An exciton moving across a magnetic field

An electron and a hole with mass ratio m_h/m_e = 3 have pseudomomentum K = 2 across a field B = 2, which puts their guiding centres K/B = 1 apart. In units with reduced mass and Coulomb coupling 1, their relative motion has H = ½(p + A)² + 0.375(x − 1)² + 0.375y² − 1/r, with A = (−½y, ½x, 0). Enclose E, the lowest level with odd parity under z → −z, in the 3D continuum.

Bounds, including intermediate ones, are rounded outwards (lower ones down, upper ones up). Gaps and percentages come from the printed numbers.

Expanded, H = H₀ − 1/r with H₀ = ½p² + ½ρ² − 0.75x + ½L_z + 0.375, where ρ² = x² + y². Its normal modes have Ω⁴ − 2.5Ω² + 0.5625 = 0, or Ω = 0.5 and 1.5, and motion along z is free. So its spectrum in the sector starts at E₀ = 1.

By the diamagnetic inequality in the half-space z > 0, 0.205(p + A)² − 1/r ≥ −0.125/0.41. The rest of H is at least 0.7276, so E ≥ 0.4227. Giving 0.17p² to the attraction puts its level n = 2 at −0.125/0.34. Then H₀ − 0.17p² has Ω⁴ − 1.82Ω² + 0.1681 = 0, or Ω = 0.31240 and 1.3124; and a classical minimum of −51/656, so it's at least 0.7346. Together, E ≥ 0.3669. From above, the trial function r e^(−λr) with nℓ, m = 2p, 0 has ⟨H⟩ = 0.5λ² − 0.5λ + 0.375 + 1.5/λ², and λ = 1.5 gives E ≤ 1.4167.

To prove E ≥ ε, show that H − ε has no negative eigenvalue. For a share t of the kinetic energy, write H − ε = [t(p² + λ²)/2 − 1/r] + W. The bracket is diagonal in the Sturmians, which are Coulomb functions with the common exponent λ and ⟨1/r⟩ = 1. Its entries are tλn − 1, with n = radial nodes + ℓ + 1, so only the first few are negative. If W ≥ 0, then W ≥ WP(PWP)⁻¹PW for any projector P (Aronszajn), and with P on a few Sturmians that leaves a finite matrix. For one function φ, with w = ⟨s, Wφ⟩ on each Sturmian s, the determinant changes sign, so that one negative eigenvalue is lifted, if ⟨φ, Wφ⟩ + Σw²/(tλn − 1) < 0. Sturmians left out of a table have w = 0.

Take t = 0.21, λ = 1.8 and ε = 0.51. Then H₀ − 0.105p² has Ω⁴ − 2.08Ω² + 0.2916 = 0, or Ω = 0.388819 and 1.38882; and a classical minimum of −7/192, so it's at least 0.85236. That is at least ε + tλ²/2 = 0.8502, so W ≥ 0. For the single Sturmian φ with nℓ, m = 2p, 0, which L_z annihilates,
  Wφ = [2.844/r − 1.755 + ½ρ² − 0.75x]φ.
The table has each operator's element between s and φ at λ = 1. By scaling, w is their sum with the weights −1.755/1.8 = −0.975, 0.5/1.8³ ≈ 0.085734 and −0.75/1.8² ≈ −0.23148, plus 2.844 for s = φ.
s (nℓ, m) | overlap | ρ² | x | w | tλn − 1 | w²/(tλn − 1)
2p, 0 | 2 | 6 | 0 | 1.408 | −0.244 | −8.125
3p, 0 | −1 | −9 | 0 | 0.2034 | 0.134 | 0.3087
3d, 1 | 0 | 0 | −3√2/2 | 0.4910 | 0.134 | 1.799
3d, −1 | 0 | 0 | 3√2/2 | −0.4910 | 0.134 | 1.799
4p, 0 | 0 | 9√10/5 | 0 | 0.4880 | 0.512 | 0.4651
4d, 1 | 0 | 0 | √3/2 | −0.2005 | 0.512 | 0.07852
4d, −1 | 0 | 0 | −√3/2 | 0.2005 | 0.512 | 0.07852
4f, 0 | 0 | −12√10/5 | 0 | −0.6507 | 0.512 | 0.8270
5p, 0 | 0 | −3√5/5 | 0 | −0.1150 | 0.89 | 0.01486
5f, 0 | 0 | 6√5/5 | 0 | 0.2300 | 0.89 | 0.05944
The last column and ⟨φ, Wφ⟩ = 1.408 add up to −1.3 < 0. That lifts the bracket's only negative entry, so E ≥ 0.51.

Now P takes all Sturmians with n ≤ N. The upper bound is Rayleigh–Ritz's in the same shells, with its own λ, and both are checked in interval arithmetic.
N | functions | λ | t | lower | upper | gap/binding | seconds, given λ
2 | 1 | 1.8 | 0.21 | 0.51 | 1.42 | 3.6 | 0.03
3 | 4 | 2 | 0.16 | 0.57 | 1.08 | 2.0 | 0.02
4 | 10 | 1.5 | 0.21 | 0.61 | 0.96 | 1.4 | 0.02
6 | 35 | 2 | 0.122 | 0.670 | 0.821 | 0.59 | 0.04
8 | 84 | 2 | 0.11 | 0.703 | 0.776 | 0.29 | 0.05
11 | 220 | 2.5 | 0.071 | 0.727 | 0.753 | 0.10 | 0.2
15 | 560 | 2.5 | 0.068 | 0.7394 | 0.7458 | 0.025 | 2
The binding energy obeys 0.2542 ≤ E₀ − E ≤ 0.2606, and relative gaps use its lower end. The earlier lower bounds fall short of the best upper one by 127% (diamagnetic inequality), 149% (shared kinetic energy) and 93% (one-function projection).

Keeping only the lowest angular momenta, at N = 11 and the same λ, with t searched afresh:
max ℓ | its weight in ψ at N = 15 (uncertified) | lower | upper
1 | 0.4787 | 0.46 | 1.32
2 | 0.1947 | 0.57 | 1.02
3 | 0.1427 | 0.62 | 0.92
4 | 0.0845 | 0.661 | 0.839
5 | 0.0412 | 0.677 | 0.810

The best Ritz function's moments (uncertified), with the first trial's in brackets, are ⟨1/r⟩ ≈ 0.412 (0.750), ⟨x²⟩ ≈ 1.31 (0.667), ⟨y²⟩ ≈ 0.484 (0.667), ⟨z²⟩ ≈ 8.21 (2.00), ⟨x⟩ ≈ 0.904 (0) and ⟨L_z⟩ ≈ −0.407 (0).

Other levels, bounded the same way:
sector | level | lower | upper | level − E ≥ | ≤
even in z | 1 | 0.18811 | 0.18813 | −0.55769 | −0.55127

Varying K/B, which leaves E₀ the same:
K/B | binding at least | at most
0.1 | 0.2958 | 0.3007
0.6 | 0.2789 | 0.2855
1 | 0.2542 | 0.2606